The mean radius and mean inverse radius of a valence electron in Hellmann's pseudopotential, for l = 2

One particle moves in the 3D continuum with H = −½∇² + V, where V = −1/r + 2 exp(−r)/r. Its lowest state with angular momentum l = 2 is ψ, with energy E₀. Enclose the mean radius ⟨r⟩ and the mean inverse radius ⟨1/r⟩, using trial functions that are r² exp(−κr) times a polynomial of n terms. Bounds are rounded outwards. Widths are taken from the printed bounds; other table entries, intermediate steps and diagnostics use unrounded values.

The bound τ is rounded up, except where it multiplies another number. The table's energies E are rounded up too.

The core term is positive, so V ≥ −1/r, and the second l = 2 level is at least that Coulomb problem's, β = −1/32.

Take the radial trial function φ = g = r² exp(−3r/10). Averages over the density g²r² are [rᵏ exp(−μr)] = (243/6250000)(k + 6)!/(3/5 + μ)^(k + 7). Hφ = hg, with h = −1/(10r) − 9/200 + 2 exp(−r)/r. So E = [h] = −1/100 − 9/200 + 729/1310720 = −356803/6553600 ≈ −0.054444, and [h²] ≈ 3/25000 + 9/10000 + 81/40000 − 3.559570×10⁻⁵ − 5.005646×10⁻⁵ + 3.141454×10⁻⁵ ≈ 0.00299076, which before rounding leaves the variance σ² ≈ 2.6633×10⁻⁵. By Temple and Eckart, φ's angle to ψ has tan θ ≤ τ = σ/(β − E) = 0.0051607/0.023194 ≈ 0.22251.

A small angle alone does not bound an unbounded A. But expanding ⟨ψ|A|φ⟩ about either state shows that their means differ by at most τ(Δ + Δ_ψ), where Δ and Δ_ψ are the standard deviations of A in φ and ψ. For A = r, φ has ⟨A⟩ = 35/3 ≈ 11.67 and ⟨A²⟩ = 1400/9, so Δ = 4.410. The gap limits ψ's spread: Aψ's excited part has the energy ½⟨A′²⟩, so Δ_ψ² ≤ ⟨A′²⟩/(2(β − E)) ≤ 4.644². So ⟨A⟩ ≤ 11.67 + 0.2225×(4.410 + 4.644) ≈ 13.69. From below, A ≥ 0 is enough (Weinhold): ⟨A⟩ ≥ ⟨ψ|A|φ⟩²/11.67 ≥ (11.67 − 0.2225×4.410)²/(11.67(1 + τ²)) ≈ 9.325.

For A = 1/r, φ has ⟨A⟩ = 1/10 = 0.1 and ⟨A²⟩ = 3/250, so Δ = 0.04472. For l = 2, the kinetic energy T obeys T/2 − 1/r ≥ −1/9, so T ≤ 2(H + 1/9), and Hardy's 1/r² ≤ 8T/25 gives Δ_ψ² ≤ 0.03627 − ⟨A⟩² ≤ 0.1741², with the lower bound found next. So ⟨A⟩ ≤ 0.1000 + 0.2225×(0.04472 + 0.1741) ≈ 0.1487. From below, A ≥ 0 is enough (Weinhold): ⟨A⟩ ≥ ⟨ψ|A|φ⟩²/0.1000 ≥ (0.1000 − 0.2225×0.04472)²/(0.1000(1 + τ²)) ≈ 0.07726.

Each row takes the round κ with the least τ, in a range set by a numerical estimate of ⟨r⟩, with round coefficients up to n = 2 and Ritz vectors beyond, all evaluated in exact rationals. The times leave out the search:
n | κ | ms | E | σ | τ | ⟨r⟩ in φ | in ψ | ⟨1/r⟩ in φ | in ψ
1 | 3/10 | 0.3 | −0.0544438 | 0.00516 | 0.223 | 11.67 | [9.3, 13.7] | 0.1000 | [0.077, 0.149]
2 | 2/5 | 0.9 | −0.0546916 | 0.00312 | 0.134 | 10.52 | [9.3, 11.7] | 0.1088 | [0.095, 0.137]
3 | no smaller τ found | – | – | – | – | – | – | – | –
4 | 2/5 | 3 | −0.0547679 | 0.00230 | 0.0978 | 10.77 | [9.9, 11.7] | 0.1076 | [0.097, 0.129]
6 | 1/2 | 6 | −0.0547721 | 0.000304 | 0.0130 | 10.76 | [10.65, 10.88] | 0.1076 | [0.1064, 0.1103]
8 | 1/2 | 11 | −0.0547724 | 0.000137 | 0.00582 | 10.763 | [10.715, 10.813] | 0.1076 | [0.1070, 0.1088]
12 | 3/5 | 25 | −0.0547724 | 2.83×10⁻⁵ | 0.00121 | 10.763 | [10.753, 10.774] | 0.10762 | [0.10750, 0.10787]

The last intervals are 0.20% and 0.34% of their middles wide. Finite differences (uncertified) give ⟨r⟩ = 10.76 and ⟨1/r⟩ = 0.1076, and the rest of the spectrum from −0.0308, so β keeps 98% of the gap. The worked φ's true tan θ is 0.11, against 0.23. For ⟨r⟩, the true Δ_ψ is 4.00, against the last row's bound of 4.62.